Weighted clusters for the mixed-field Ising antiferromagnet on the triangular lattice, g = 6, h = 1.5

Spins 1/2 with Pauli matrices X, Y, Z sit on the infinite triangular lattice. Its 2D cell has one site (A), and A(1,0) is A shifted by (1,0) cells. Each cell's three bonds are equivalent, with J = 1: A–A(1,0), A–A(0,1), A–A(1,−1).
H = Σ J ZᵢZⱼ − h Σ Xᵢ − g Σ Zᵢ counts each bond once, with g = 6 and h = 1.5. Bound the ground-state energy per site, e.

Bounds are rounded outwards (lower ones down, upper ones up), and a tiny safety margin can shift even round values. Gaps and percentages come from the printed numbers.

Let z be the mean of ⟨ZZ⟩ over the bonds, x that of ⟨X⟩ over the sites and m that of ⟨Z⟩ over the sites. Then e = 3z − 1.5 x − 6m. A site's X term anticommutes with its half of its bonds plus its Z term, of norm 9. Their squares add, so e ≥ −√(1.5² + 9²) ≥ −9.1242.

Any state bounds e from above. These repeat a unit along the given cell vectors, perhaps with commuting or disjoint gates on top, so that interval arithmetic can evaluate them on the infinite lattice.
optimized unit | repeated by | e ≤
one unentangled spin | (1,0) (0,1) | −3.8064
one spin with 3 commuting gates exp(−iθSᶻSᶻ), one a bond, in local axes | (1,0) (0,1) | −3.8589
one 16-site cluster | (3,2) (2,−4) | −3.8505
one 16-site cluster joined by three 4-site gates | (3,2) (2,−4) | −3.8656

For Anderson's cluster bound, spread one cell's total couplings, 3 for z, −1.5 for x and −6 for m, over the matching terms in a cluster, to make an operator W. Averaged over its symmetry copies, ⟨W⟩ = e in the ground state, so e ≥ λ for its lowest eigenvalue λ. The weights can be tuned, and other terms added with weights that cancel over equivalent places, since neither changes that average. These are six of 43 clusters tried with tuned weights, each the best trade-off of bound and simplicity in its size range, except IV, picked as a weaker contrast:
I, a triangle with two of its nine neighbours: A, A(1,0), A(0,1), A(1,1), A(1,−1)
II, A with its six neighbours: A, A(1,0), A(−1,0), A(0,1), A(0,−1), A(1,−1), A(−1,1)
III, A with its six neighbours and two further sites: A, A(−1,0), A(0,−1), A(−1,1), A(1,0), A(0,1), A(1,−1), A(1,−2), A(−1,2)
IV, a triangle with six of its nine neighbours: A, A(1,0), A(0,1), A(−1,0), A(0,−1), A(2,0), A(0,2), A(2,−1), A(−1,2)
V, a bond with its eight neighbours: A, A(1,0), A(0,1), A(1,−1), A(−1,0), A(2,0), A(0,−1), A(1,1), A(−1,1), A(2,−1)
VI, a triangle with its nine neighbours: A, A(1,0), A(0,1), A(1,1), A(1,−1), A(−1,1), A(−1,0), A(0,−1), A(2,0), A(0,2), A(2,−1), A(−1,2)

The table has certified lower bounds on e, with the number of free weights in brackets. The gap is from a row's best bound to the best trial state's energy, relative to that energy's magnitude, 3.8656.
cluster | sites | bonds | equal weights | tuned weights | added pair terms | added three-site terms | gap | seconds
I | 5 | 7 | −4.3285 | −3.9135 (7) | −3.8997 (20) | −3.8994 (56) | 0.87% | 0.2
II | 7 | 12 | −4.5457 | −3.8869 (3) | −3.8866 (7) | −3.8860 (21) | 0.53% | 0.4
III | 9 | 16 | −4.2717 | −3.8834 (10) | −3.8737 (46) | not run | 0.21% | 2
IV | 9 | 12 | −4.2186 | −3.9070 (4) | −3.9056 (18) | −3.9056 (82) | 1.0% | 4
V | 10 | 19 | −4.2276 | −3.8791 (11) | −3.8733 (60) | not run | 0.20% | 5
VI | 12 | 24 | −4.1198 | −3.8756 (8) | −3.8731 (49) | not run | 0.19% | 54
On VI, tuned weights close 96% of the gap from −4.1198 and added pair terms 0.98%. The 7 sites of II beat the 9 of IV by 0.0196.

Number the sites of II from 1 to 7. Each row's terms share its weight evenly.
for | terms | equal weight | mean in a ground state of that W | tuned weight
z | 1–2, 1–3, 1–4, 1–5, 1–6, 1–7 | 1.5 | −0.869 | 2.54
z | 2–4, 2–6, 3–5, 3–7, 4–7, 5–6 | 1.5 | 0.883 | 0.46
x | 1 | −3/14 | 0.387 | −1.1
x | 2, 3, 4, 5, 6, 7 | −9/7 | 0.337 | −0.4
m | 1 | −6/7 | −0.917 | −2.99
m | 2, 3, 4, 5, 6, 7 | −36/7 | 0.940 | −3.01
Equal weights let m be −0.917 on site 1 but 0.940 on the equivalent site 2. Tuning gives these two terms the weights −3.0 and −0.50, and both means become 0.665 in a mixture of the tuned W's lowest states. With these rounded weights, interval Cholesky factorization proves W ≥ −3.8869, so e ≥ −3.8869.

The best lower bound is the table's entry for VI with added pair terms, whose certificate isn't printed. So −3.8731 ≤ e ≤ −3.8656, which is 0.0592 to 0.0667 below the unentangled state's −3.8064. Diagonalizing 16 sites with periods (4,−4) (2,2) gives an uncertified −3.8710.
uncertified mean | optimum of cluster VI | best trial state | difference × coefficient in e
z | 0.4142 | 0.4350 | 0.0624
x | 0.6885 | 0.6895 | −0.0015
m | 0.6804 | 0.6894 | −0.0540
The last column adds up to 0.0069, which differs from cluster VI's gap of 0.0075 owing to rounding.

Retuning cluster V, without added terms, at other values of h gives these bounds, beside its uncertified means:
h | e ≥ | z | x | m
0 | −3.0001 | 0.18 | 0.00 | 0.59
0.5 | −3.2501 | 0.50 | 0.55 | 0.74
1 | −3.5482 | 0.45 | 0.63 | 0.71
2 | −4.2341 | 0.36 | 0.73 | 0.64
2.5 | −4.6075 | 0.32 | 0.76 | 0.61
3.5 | −5.3954 | 0.26 | 0.81 | 0.56
Used as a trial state at another h, the original ground state has energy e + (−x)(h − 1.5), which can't be below that row's bound. Since e ≤ −3.8656, h = 2 gives x ≤ (−4.2341 + 3.8656)/(−0.5) ≤ 0.737 and h = 1 gives x ≥ (−3.5482 + 3.8656)/0.5 ≥ 0.634.